Two charged anyons with statistics parameter 3/4 in a trap, between two solvable couplings

Two anyons in a plane gain the phase exp(iπα), α = 3/4, on exchange, and their wavefunction vanishes at contact. They have H = ½(p₁² + p₂² + r₁² + r₂²) + V in oscillator units, with V = 3/r at distance r. E is the lowest level with relative angular momentum −2 + α and an unexcited centre of mass.

Bounds are rounded outwards (lower ones down, upper ones up), and λ's fraction of the way between the solvable couplings is rounded down. Relative errors come from the printed numbers.

Write the state as f(r) times the free r^(5/4) exp(−r²/4). On f, H = 13/4 + K + V, and means ⟨…⟩ have the weight r^(7/2) exp(−r²/2). Here Krᵏ = k rᵏ − k(k + 5/2) rᵏ⁻². With V = λ/r and ε = E − 13/4, f = Σcₖrᵏ needs k(k + 5/2)cₖ = λcₖ₋₁ + (k − 2 − ε)cₖ₋₂, with c₀ = 1.

To end at degree 1 the series needs ε = 1, and then c₁ = (2/7)λ and c₂ = −1/9 + (2/63)λ². The largest zero of c₂, λ² = 7/2, λ ≈ 1.87083, gives the nodeless ground state f ≈ 1 + 0.5345r.

To end at degree 2 the series needs ε = 2, and then c₁ = (2/7)λ, c₂ = −2/9 + (2/63)λ² and c₃ = −(64/2079)λ + (4/2079)λ³. The largest zero of c₃, λ² = 16, λ ≈ 4.00000, gives likewise f ≈ 1 + 1.143r + 0.2857r².

ε(λ) is concave, being a minimum of linear functions, and λ = 3 lies at least 0.53033 of the way from 1.87083 to 4.00000, so ε ≥ 1 + 0.53033 ≥ 1.530. The two exact states, used as trial states, give the tangents 1 + 1.12917 × 0.50006 ≤ 1.565 and 2 − 1 × 0.44291 ≤ 1.558, whose slopes are their means of 1/r. The chord can be rescaled. Give the first problem 0.49 of the relative kinetic energy and 0.388 of the trap, and the second the rest. They use 1.87083(0.49³ × 0.388)^¼ + 4.00000(0.51³ × 0.612)^¼ ≈ 2.9999 of λ, so ε ≥ (13/4)√(0.49 × 0.388) + (17/4)√(0.51 × 0.612) − 9/4 ≥ 1.5414.

At λ = 3 itself, take ε = 1.44, the best from a scan, and stop at degree 2, working with exact coefficients and rounding only for display:
f ≈ 1 + (6/7)r + 0.12571r²
(K + V − 1.44)f ≈ 0.07040r².
Both are positive, so Barta gives ε ≥ 1.44.

⟨Krᵏ⟩ = 0 and ⟨r⟩ = μ = √2 Γ(11/4)/Γ(9/4) ≈ 2.007553 give ⟨r²⟩ = 9/2, ⟨r³⟩ = (11/2)μ and ⟨r⁴⟩ = 117/4. So Barta's unrounded f has ⟨f²⟩ ≈ 11.721, mean 1.44 + 0.1059602 and variance 0.001141. The series ends at degree 3 with one change of sign at λ ≈ 2.062, where the second level is therefore at least 3, and it rises with λ, so Temple subtracts 0.001141/(3 − 1.5459602).

Against the estimate ε ≈ 1.54536693 from 14 powers:
method | ε | relative error
chord | ≥ 1.530 | 0.99%
rescaled chord | ≥ 1.5414 | 0.26%
series of degree 2 | ≥ 1.44 | 6.8%
Temple | ≥ 1.54517 | 0.013%
better tangent | ≤ 1.558 | 0.82%
mean of Barta's f | ≤ 1.54597 | 0.039%
Hence 4.79517 ≤ E ≤ 4.79597.